A moment bootstrap for the Kondo–Hubbard model on the chain at n = 5/6

Spin-½ electrons move on an infinite one-dimensional lattice. Each site i also has a localized spin ½, labelled i′. The bonds are j–(j+1). Each site has two bonds.

  H = −Σ_bonds t T_ij + Σ_sites [U d_i + J_K S_i·S_i′],

with T_ij = Σ_σ (c†_iσ c_jσ + h.c.), n_i = n_i↑ + n_i↓, d_i = n_i↑ n_i↓ and S_i the spin at i. Here t = 1, U = 2 and J_K = −4. There are n = 5/6 electrons per site, and e is the ground-state energy per site. Which families of operators raise the lower bound on e most?

Bounds on e are rounded outwards (lower ones down, upper ones up). Gaps and percentages come from the rounded bounds.

For any operators O_a, the matrix ⟨O_a† O_b⟩ is positive semidefinite. The expectation values (moments) of a ground state averaged over the symmetries of H obey this. So the least energy of all symmetric moments that do, and that have the given density, is a lower bound, which a sum of squares certifies. The equation of motion
  [c_1↑, H] = −[c_0↑ + c_2↑] + 2 n_1↓ c_1↑ − 2(S_1′·σ c_1)↑
suggests which O to try, with σ the Pauli matrices.

Positive density matrices on single bonds, kept throughout, give e ≥ −1.8676. At that optimum the amplitudes g = ⟨c†_i↑ c_j↑⟩ around the unprimed orbital of a site have Σg² = 2 × 0.354² ≈ 0.251, above Pauli's limit ⟨n↑⟩(1 − ⟨n↑⟩) = 0.417 × 0.583 ≈ 0.243. Operators are taken from windows: those of radius 0 to 6, counted in bonds, around the site 0 hold 1, 3, 5, 7, 9, 11 and 13 sites. Taking as O every c_i and c†_i in the largest window gives −1.8321. That optimum has Σg² = 2 × 0.310² ≈ 0.192. The orbital is empty, spin up, spin down or doubly occupied with probabilities 0.225, 0.3585, 0.3585 and 0.058, for which Cauchy–Schwarz allows 0.3585(√0.225 + √0.058)² ≈ 0.183, so no state has these moments. Adding b_iσ = (2n_i,−σ − 1)c_iσ and S_i′ c_i gives −1.5902. With windows of radius 0, 1, 2, 3, 5 and 6 this bound is −1.8676, −1.6452, −1.6026, −1.5925, −1.5903 and −1.5902.

Upper bounds come from trial states. Uncorrelated sites, filled at random so as to minimize just the on-site terms, have energy −5/6. A Fermi sea among frozen local spins (hardly any net spin) gives e ≤ −1.3513. Matrix-product states of bond dimension 16, 40 and 100 give e ≤ −1.4465, −1.4553 and −1.4571. A gap is the distance from a lower bound to −1.4571, relative to the energy −5/6 + 1.4571 ≈ 0.6238 gained over the uncorrelated sites.

Each round now tries every remaining family and keeps the best. One-site operators fill the window of radius 5, and the others that of radius 4, which has 8 bonds. Here a pair i, j is a bond; a triple i, j, k is any three connected sites; l is two bonds from i; ñ_i = n_i − 1. Adjoints and all spin components are included, and an index may be primed. The 3-site ρ is the density matrix of the sites 0 1 2. A ground state also has ⟨[H, O]⟩ = 0, which is tried for number-conserving O of low degree whose equation needs no new moments. Each entry is the rise of the rounded lower bound, in percent of the distance 0.1331 from −1.5902 to the upper bound, and 0 stands for anything under 0.05.
family | new moments at first | round 1 | round 2 | round 3
{n_i, n_i², S_i S_i′, S_i, c†_i c_j} | 174 | 0.1 | 0 | 0
{c_i c_i, c_i c_j} | 31 | 0 | 0 | 0
ñ_i c_j | 76 | 3.6 | 2.1 | 1.1
S_i c_j | 278 | 46.7 | kept | kept
c†_i c_j c_j | 76 | 1.4 | 0.8 | 0.3
S_i S_j | 193 | 0 | 0 | 0
S_i b_j | 278 | 9.2 | 8.5 | kept
ñ_i b_j | 76 | 3.5 | 0.8 | 0.5
c_i c_j c_k | 33 | 0 | 0 | 0
c†_i c_l | 26 | 0 | 0 | 0
S_i c_l | 258 | 25.5 | 8.0 | 9.2
S_i S_l | 171 | 0 | 0 | 0
3-site ρ | 717 | 39.3 | 8.3 | 4.5
⟨[H, O]⟩ = 0 | 0 | no equations | 0 | 0
Most of what 3-site ρ offered in round 1 is also supplied by S_i c_j. Most of what S_i c_l offered in round 1 is also supplied by S_i c_j.

In the ladder each row adds to those above it. The last columns are some uncertified means at one optimum. Sums and limits use their unrounded values.
added | moments | largest matrix | seconds for this solve alone | lower bound | gap | S_i·S_i′ | d_i | T_ij | Σg² | its Cauchy–Schwarz limit
bonds only | 36 | 10 | <0.1 | −1.8676 | 66% | 0.157 | 0.089 | 1.417 | 0.251 | 0.212
c_i | 47 | 13 | <0.1 | −1.8321 | 60% | 0.177 | 0.058 | 1.240 | 0.192 | 0.183
{b_i, S_i′ c_i} | 113 | 39 | <0.1 | −1.5902 | 21% | 0.179 | 0.054 | 0.982 | 0.120 | 0.179
S_i c_j | 391 | 71 | 0.3 | −1.5281 | 11% | 0.175 | 0.055 | 0.937 | 0.110 | 0.180
S_i b_j | 863 | 103 | 2 | −1.5168 | 9.6% | 0.172 | 0.059 | 0.946 | 0.112 | 0.185
S_i c_l | 1469 | 131 | 6 | −1.5045 | 7.6% | 0.173 | 0.059 | 0.932 | 0.109 | 0.185

From the bound −1.5045 after round 3, leaving out {b_i, S_i′ c_i} costs 0.2104; c_i costs 0.0969; S_i c_j costs 0.0405; S_i b_j costs 0.0129; S_i c_l costs 0.0123.

The gap 0.0474 of the best bound splits among the terms of H by the difference of their uncertified means:
term | coefficient per site | mean in the bound | in the best trial state | part of the gap
S_i·S_i′ | −4 | 0.17261 | 0.16925 | 0.0134
d_i | 2 | 0.05918 | 0.06140 | 0.0044
T_ij | −1 | 0.93237 | 0.90299 | 0.0294
These approximate parts add up to 0.0472.

Result: −1.5045 ≤ e ≤ −1.4571, a gap of 7.6%. The best mean-field energy found, −1.3513, is too high by 0.1058 to 0.1532.